Temple's inequality for Rydberg atoms with blockade on an open chain of four sites

The bonds ⟨ij⟩ are 1–2, 2–3, 3–4. Each atom is 0 or 1 (excited, at energy δ), and bonded atoms are never both excited. Each allowed flip has amplitude −g. Enclose the lowest eigenvalue E₀ for
  (a) g = 1; δ = −3
  (b) g = 3; δ = −2 on sites 1, 4 and −4 elsewhere
  (c) g = 1; δ = 2 on sites 1, 4 and 1 elsewhere

Bounds on energies and overlaps are rounded outwards (lower ones down, upper ones up). Percentages come from the rounded numbers as printed.

(a) No off-diagonal element is positive, so by Perron–Frobenius some ground state is nonnegative and has every symmetry. Up to the site permutation (1 4)(2 3), the amplitudes (with their weights) are ψ₁ on 0000 (1), ψ₂ on 1000 (2), ψ₃ on 0100 (2), ψ₄ on 1010 (2), ψ₅ on 1001 (1). The weight w counts the configurations that share an amplitude. H is symmetric for the squared norm Σ wψ², and ⟨H⟩ = Σ wψ(Hψ)/Σ wψ². On the amplitudes, H acts as
  (Hψ)₁ = −2ψ₂ − 2ψ₃
  (Hψ)₂ = −ψ₁ − 3ψ₂ − ψ₄ − ψ₅
  (Hψ)₃ = −ψ₁ − 3ψ₃ − ψ₄
  (Hψ)₄ = −ψ₂ − ψ₃ − 6ψ₄
  (Hψ)₅ = −2ψ₂ − 6ψ₅

Delete row and column 2. What is left maps (1, 2, 5, 1) to (−4, −12, −32, −6), so none of its levels is below the smallest entry-by-entry ratio of the second vector to the first (Barta). By interlacing, the second level of these equations is at least β = −32/5. Then ⟨(H − E₀)(H − β)⟩ ≥ 0 gives E₀ ≥ ⟨H⟩ − σ²/(β − ⟨H⟩), for a state of variance σ² with ⟨H⟩ < β (Temple), while E₀ ≤ ⟨H⟩.

ψ = (1, 2, 1, 3, 4) has Hψ = (−6, −14, −7, −21, −28), and
  ⟨ψ|ψ⟩ = 1 + 8 + 2 + 18 + 16 = 45
  ⟨ψ|Hψ⟩ = −6 − 56 − 14 − 126 − 112 = −314
  ⟨Hψ|Hψ⟩ = 36 + 392 + 98 + 882 + 784 = 2192
So ⟨H⟩ = −314/45 ≤ −6.9777 and σ² = 2192/45 − (314/45)² ≈ 0.0217. In terms of the three sums, Temple's bound is (β⟨ψ|Hψ⟩ − ⟨Hψ|Hψ⟩)/(β⟨ψ|ψ⟩ − ⟨ψ|Hψ⟩), so E₀ ≥ [−(32/5)·(−314) − 2192]/[−(32/5)·45 + 314] = −456/65 ≥ −7.0154.

ψ = (3, 8, 4, 12, 16) has Hψ = (−24, −55, −27, −84, −112), and
  ⟨ψ|ψ⟩ = 9 + 128 + 32 + 288 + 256 = 713
  ⟨ψ|Hψ⟩ = −72 − 880 − 216 − 2016 − 1792 = −4976
  ⟨Hψ|Hψ⟩ = 576 + 6050 + 1458 + 14112 + 12544 = 34740
So ⟨H⟩ = −4976/713 ≤ −6.9789 and σ² = 34740/713 − (4976/713)² ≈ 0.0178. Then E₀ ≥ [−(32/5)·(−4976) − 34740]/[−(32/5)·713 + 4976] = −3617/516 ≥ −7.0097. This state's squared overlap with the ground state is at least (β − ⟨H⟩)/(β − E₀) (Eckart), and so by the lower bound at least 0.949.

Hence −7.0097 ≤ E₀ ≤ −6.9789, a gap of 3.1% of the trial energy's depth below the best unsymmetrized configuration (at −6). Numerically (uncertified) E₀ ≈ −6.9812, so the lower bound has 93% of the slack.

(b) Now
  (Hψ)₁ = −6ψ₂ − 6ψ₃
  (Hψ)₂ = −3ψ₁ − 2ψ₂ − 3ψ₄ − 3ψ₅
  (Hψ)₃ = −3ψ₁ − 4ψ₃ − 3ψ₄
  (Hψ)₄ = −3ψ₂ − 3ψ₃ − 6ψ₄
  (Hψ)₅ = −6ψ₂ − 4ψ₅

Delete row and column 2. What is left maps (2, 3, 3, 1) to (−18, −27, −27, −4), so β = −9.

ψ = (4, 4, 3, 4, 3) has Hψ = (−42, −41, −36, −45, −36), and
  ⟨ψ|ψ⟩ = 16 + 32 + 18 + 32 + 9 = 107
  ⟨ψ|Hψ⟩ = −168 − 328 − 216 − 360 − 108 = −1180
  ⟨Hψ|Hψ⟩ = 1764 + 3362 + 2592 + 4050 + 1296 = 13064
So ⟨H⟩ = −1180/107 ≤ −11.0280 and σ² = 13064/107 − (1180/107)² ≈ 0.4758. Then E₀ ≥ [−9·(−1180) − 13064]/[−9·107 + 1180] = −2444/217 ≥ −11.2627.

ψ = (15, 14, 13, 16, 12) has Hψ = (−162, −157, −145, −177, −132), and
  ⟨ψ|ψ⟩ = 225 + 392 + 338 + 512 + 144 = 1611
  ⟨ψ|Hψ⟩ = −2430 − 4396 − 3770 − 5664 − 1584 = −17844
  ⟨Hψ|Hψ⟩ = 26244 + 49298 + 42050 + 62658 + 17424 = 197674
So ⟨H⟩ = −17844/1611 = −5948/537 ≤ −11.0763 and σ² = 197674/1611 − (17844/1611)² ≈ 0.0171. Then E₀ ≥ [−9·(−17844) − 197674]/[−9·1611 + 17844] ≥ −11.0847. This state's squared overlap with the ground state is at least 0.995.

Hence −11.0847 ≤ E₀ ≤ −11.0763, a gap of 0.17% of the trial energy's depth below the best unsymmetrized configuration (at −6). Numerically E₀ ≈ −11.07744, so the lower bound has 86% of the slack.

(c) Now
  (Hψ)₁ = −2ψ₂ − 2ψ₃
  (Hψ)₂ = −ψ₁ + 2ψ₂ − ψ₄ − ψ₅
  (Hψ)₃ = −ψ₁ + ψ₃ − ψ₄
  (Hψ)₄ = −ψ₂ − ψ₃ + 3ψ₄
  (Hψ)₅ = −2ψ₂ + 4ψ₅

Delete row and column 1. What is left maps (3, 5, 3, 2) to (1, 2, 1, 2), so β = 1/3.

ψ = (4, 1, 2, 1, 0) has Hψ = (−6, −3, −3, 0, −2), and
  ⟨ψ|ψ⟩ = 16 + 2 + 8 + 2 = 28
  ⟨ψ|Hψ⟩ = −24 − 6 − 12 = −42
  ⟨Hψ|Hψ⟩ = 36 + 18 + 18 + 4 = 76
So ⟨H⟩ = −42/28 = −3/2 = −1.5 and σ² = 76/28 − (42/28)² ≈ 0.4643. Then E₀ ≥ [(1/3)·(−42) − 76]/[(1/3)·28 + 42] = −135/77 ≥ −1.7533.

ψ = (16, 6, 7, 3, 2) has Hψ = (−26, −9, −12, −4, −4), and
  ⟨ψ|ψ⟩ = 256 + 72 + 98 + 18 + 4 = 448
  ⟨ψ|Hψ⟩ = −416 − 108 − 168 − 24 − 8 = −724
  ⟨Hψ|Hψ⟩ = 676 + 162 + 288 + 32 + 16 = 1174
So ⟨H⟩ = −724/448 = −181/112 ≤ −1.6160 and σ² = 1174/448 − (724/448)² ≈ 0.0088. Then E₀ ≥ [(1/3)·(−724) − 1174]/[(1/3)·448 + 724] = −2123/1310 ≥ −1.6207. This state's squared overlap with the ground state is at least 0.997.

Hence −1.6207 ≤ E₀ ≤ −1.6160, a gap of 0.29% of the trial energy's depth below the best unsymmetrized configuration (at 0). Numerically E₀ ≈ −1.61820, so the lower bound has 53% of the slack.